The ground state's angular momentum in a quantum ring in a uniform field

The Hamiltonian H = (−i∇ − A)² + 4r² acts on the continuum ring 2/3 < r < 1, with ∂ψ/∂r = 0 at r = 2/3 and ψ = 0 at r = 1. The field is B = 2, in the hole too, plus a line of 2/3 flux quanta at the centre, so A_φ = (2/3)/r + r. Which angular factor e^(imφ) has the lowest level E, and what is E?

Bounds are rounded outwards (lower ones down, upper ones up). Gaps come from the printed numbers.

The enclosed flux is Φ = 2/3 + r² quanta, and sector m has the potential (m − Φ)²/r² + 4r². Since 10/9 ≤ Φ ≤ 5/3, any m < 1 or m > 2 has a higher potential everywhere than the nearer of those two, and can't be lowest. Put r = 2/3 + (1/3)x and call the radial function f(x). For f > 0 obeying the boundary conditions, a sector's lowest level lies within the range of Hf/f (Barta). When its numerator and denominator are expanded in x^j(1 − x)^(n − j), with n the larger degree, Hf/f is a weighted mean of the ratios of their coefficients. Numerical solutions suggest separating the sectors at 29.1.

m = 1: Hf = [−(324 + 324x + 81x²)f″ − (162 + 81x)f′ + (65 + 136x + 114x² + 40x³ + 5x⁴)f]/(36 + 36x + 9x²), with f′(0) = 0.
  f = (1 − x)(43 + 43x − 21x² − 9x³ + 4x⁴), f′ = −128x + 36x² + 52x³ − 20x⁴,
  Hf/f = (44267 + 88995x + 30769x² − 17231x³ − 9523x⁴ − 1107x⁵ − 9x⁶ + 115x⁷ + 20x⁸)/(1548 + 3096x + 1179x² − 693x³ − 369x⁴ + 63x⁵ + 36x⁶).
The ratios are 44267/1548 ≈ 28.60, 443131/15480 ≈ 28.63, 1893210/66195 ≈ 28.60, 4515230/158085 ≈ 28.56, 6579372/230571 ≈ 28.54, 5997648/210285 ≈ 28.52, 3337128/117126 ≈ 28.49, 1034244/36450 ≈ 28.37, 136296/4860 ≈ 28.04, all below 29.1.

m = 2: Hf = [−(324 + 324x + 81x²)f″ − (162 + 81x)f′ + (128 + 64x + 96x² + 40x³ + 5x⁴)f]/(36 + 36x + 9x²).
  f = (1 − x)(34 + 34x − 15x² − 8x³ + 3x⁴), f′ = −98x + 21x² + 44x³ − 15x⁴,
  Hf/f = (36104 + 72300x + 25390x² − 11049x³ − 6113x⁴ − 1006x⁵ − 107x⁶ + 80x⁷ + 15x⁸)/(1224 + 2448x + 990x² − 522x³ − 315x⁴ + 36x⁵ + 27x⁶).
The ratios are 36104/1224 ≈ 29.50, 361132/12240 ≈ 29.50, 1542402/52398 ≈ 29.44, 3681415/125370 ≈ 29.36, 5377272/183285 ≈ 29.34, 4924176/167580 ≈ 29.38, 2759769/93555 ≈ 29.50, 864423/29160 ≈ 29.64, 115614/3888 ≈ 29.74, all above 29.1.

So the ground state has m = 1. Polynomials fitted to flatten Hf/f about the numerical energies, checked exactly, for it and for m = 2, which lies about 0.883 higher:
degree | E ≥ | E ≤ | m = 2 level ≥ | ≤ | E's gap/splitting | seconds
3 | 27.6 | 30.9 | 28.0 | 32.7 | 3.7 | 0.01
4 | 27.5 | 31.1 | 28.3 | 32.1 | 4.1 | 0.01
6 | 28.546 | 28.577 | 29.424 | 29.465 | 0.035 | 0.02
8 | 28.56119 | 28.56134 | 29.44460 | 29.44476 | 1.7e-4 | 0.03
11 | 28.561265891 | 28.561265934 | 29.44467644 | 29.44467661 | 4.9e-8 | 0.04

The candidate sectors' lowest levels are about 28.5613 (m = 1) and 29.4447 (m = 2).

The lowest sector as B is scaled, with the flux line fixed:
factor | m | lower | upper
0.3 | 1 | 28.4855 | 28.4856
0.55 | 1 | 28.4455 | 28.4456
0.85 | 1 | 28.4958 | 28.4959
1 | 1 | 28.5612 | 28.5613
1.1 | 1 | 28.6197 | 28.6198
So E is lower at factor 0.55 than at 0.3, although the field is stronger.